Ground-state bootstrap of two coupled Kerr oscillators with one-photon driving

Bosonic modes a and b have, with no cut-off on the number of quanta,
  H = a†²a² − a†a − 3(a† + a) + b†²b² − b†b − 3(b† + b) + 0.25(a†b† + ab).
Bound its lowest eigenvalue E₀ on both sides.

Bounds, including derived ones, are rounded outwards (lower ones down, upper ones up). Widths and growth factors come from the printed numbers, and keep two significant digits.

Means are taken in a ground state, averaged over (a, b) → (b, a) and complex conjugation, so they are real. The equations of motion are
  [a, H] = 2a†a² − a + 0.25b† − 3
  [b, H] = 2b†b² + 0.25a† − b − 3
Stationarity, ⟨[O, H]⟩ = 0, gives
  O = a: 2⟨a†a²⟩ − ⟨a⟩ + 0.25⟨b⟩ − 3 = 0
  O = a²: 4⟨a†a³⟩ + 0.5⟨b†a⟩ − 6⟨a⟩ = 0
  O = ab: 2⟨a†a²b⟩ + 2⟨b†ab²⟩ + 0.25⟨a†a⟩ − 2⟨ab⟩ + 0.25⟨b†b⟩ − 3⟨a⟩ − 3⟨b⟩ + 0.25 = 0
  O = b: 2⟨b†b²⟩ + 0.25⟨a⟩ − ⟨b⟩ − 3 = 0
No operator lowers the ground energy, so ⟨O†[H, O]⟩ ≥ 0:
  O = a: −2⟨a†²a²⟩ + ⟨a†a⟩ − 0.25⟨ab⟩ + 3⟨a⟩ ≥ 0
  O = a†: 2⟨a†²a²⟩ + 3⟨a†a⟩ + 0.25⟨ab⟩ − 3⟨a⟩ − 1 ≥ 0
  O = a†a: −0.25⟨ab⟩ + 3⟨a⟩ ≥ 0
  O = a†b: 2⟨a†²b†a²b⟩ − 2⟨a†b†²ab²⟩ − 0.25⟨a†a²b⟩ + 4⟨a†b†ab⟩ + 0.25⟨b†ab²⟩ − 2⟨b†²b²⟩ + 3⟨a†ab⟩ − 3⟨b†ab⟩ − 0.5⟨ab⟩ + 3⟨b⟩ ≥ 0

For a short certificate, H equals −13.82 + v†Gv, where the positive pivots of G's Gaussian elimination show that it is a sum of squares:
  v = (b†b, a†a, b, a, b†, a†, 1), G = [1, 0, 0.571, −0.052, −0.571, 0.052, −1.82; 0, 1, −0.052, 0.571, 0.052, −0.571, −1.82; 0.571, −0.052, 1.179, 0.022, 0, 0.125, −2.65; −0.052, 0.571, 0.022, 1.179, 0.125, 0, −2.65; −0.571, 0.052, 0, 0.125, 0.461, −0.022, 0.221; 0.052, −0.571, 0.125, 0, −0.022, 0.461, 0.221; −1.82, −1.82, −2.65, −2.65, 0.221, 0.221, 12.898], pivots ≈ 1.0, 1.0, 0.85, 0.84, 0.0038, 0.0035, 0.027
So E₀ ≥ −13.82.

By themselves, squares O†O with O above degree 2 add nothing, since their leading terms can't cancel. They count in the rows that impose both ⟨O†O⟩ ≥ 0 and ⟨O†[H, O]⟩ ≥ 0. The table has the least and greatest ⟨H⟩ that the constraints allow, for all O up to a degree, from exactly checked semidefinite duals. The width between them is relative to 1.16, the best upper bound's gain over the best coherent state, whose energy is about −12.461.

constraints | free moments | lower | upper | width | seconds
squares only | 21 | −13.6206 | none | — | 0.03
both, degree 2 | 29 | −13.6205 | −13.259 | 0.31 | 0.09
both, degree 3 | 66 | −13.61775421 | −13.6177433 | 9.4×10⁻⁶ | 0.5
both, degree 4 | 123 | −13.61775332 | −13.61775331 | 8.6×10⁻⁹ | 4

A trial state with 30 oscillator states a mode gives E₀ ≤ −13.61775331. With constraints left out at degree 3, each bound's distance from the opposite end of the best interval, [−13.61775332, −13.61775331], grows by the factor in brackets:

restriction | lower | upper
O above degree 2 only annihilates | −13.6195 (×1900) | −13.601 (×1700)
O above degree 2 has at most one creation operator | −13.61873 (×1100) | −13.6129 (×480)
no O above degree 2 mixes modes | −13.617829 (×84) | −13.61725 (×50)
⟨O†[H, O]⟩ ≥ 0 only to degree 2, stationarity kept | −13.61803 (×310) | −13.6146 (×310)
⟨O†O⟩ only to degree 2 | −13.6194 (×1800) | −13.604 (×1400)

With ⟨H⟩ at most the trial state's energy, the constraints bound other means, beside uncertified values.

mean of | certified at degree 3 | an optimum with squares only
a†a | [1.81095, 1.81097] | 1.81
a†²a² | [2.31289, 2.31291] | 2.31
a† + a | [2.57089, 2.57090] | 2.57
a†² + a² | [2.60333, 2.60334] | 2.60
a†b + b†a | [3.35984, 3.35986] | 3.36
a†b† + ab | [3.21486, 3.21488] | 3.21
a†b†ab | [3.22028, 3.22031] | 3.22

The best coherent state, rounded to a = 1.3 and b = 1.3, gives E₀ ≤ −12.422. The ratio ⟨a†²a²⟩/⟨a†a⟩² is in [0.7052, 0.7053], so the number distribution is narrower than Poisson's. The variance of a + a† is in [0.6157, 0.6159], below the vacuum's 1. The covariance of a†a and b†b is negative, in [−0.05934, −0.05922].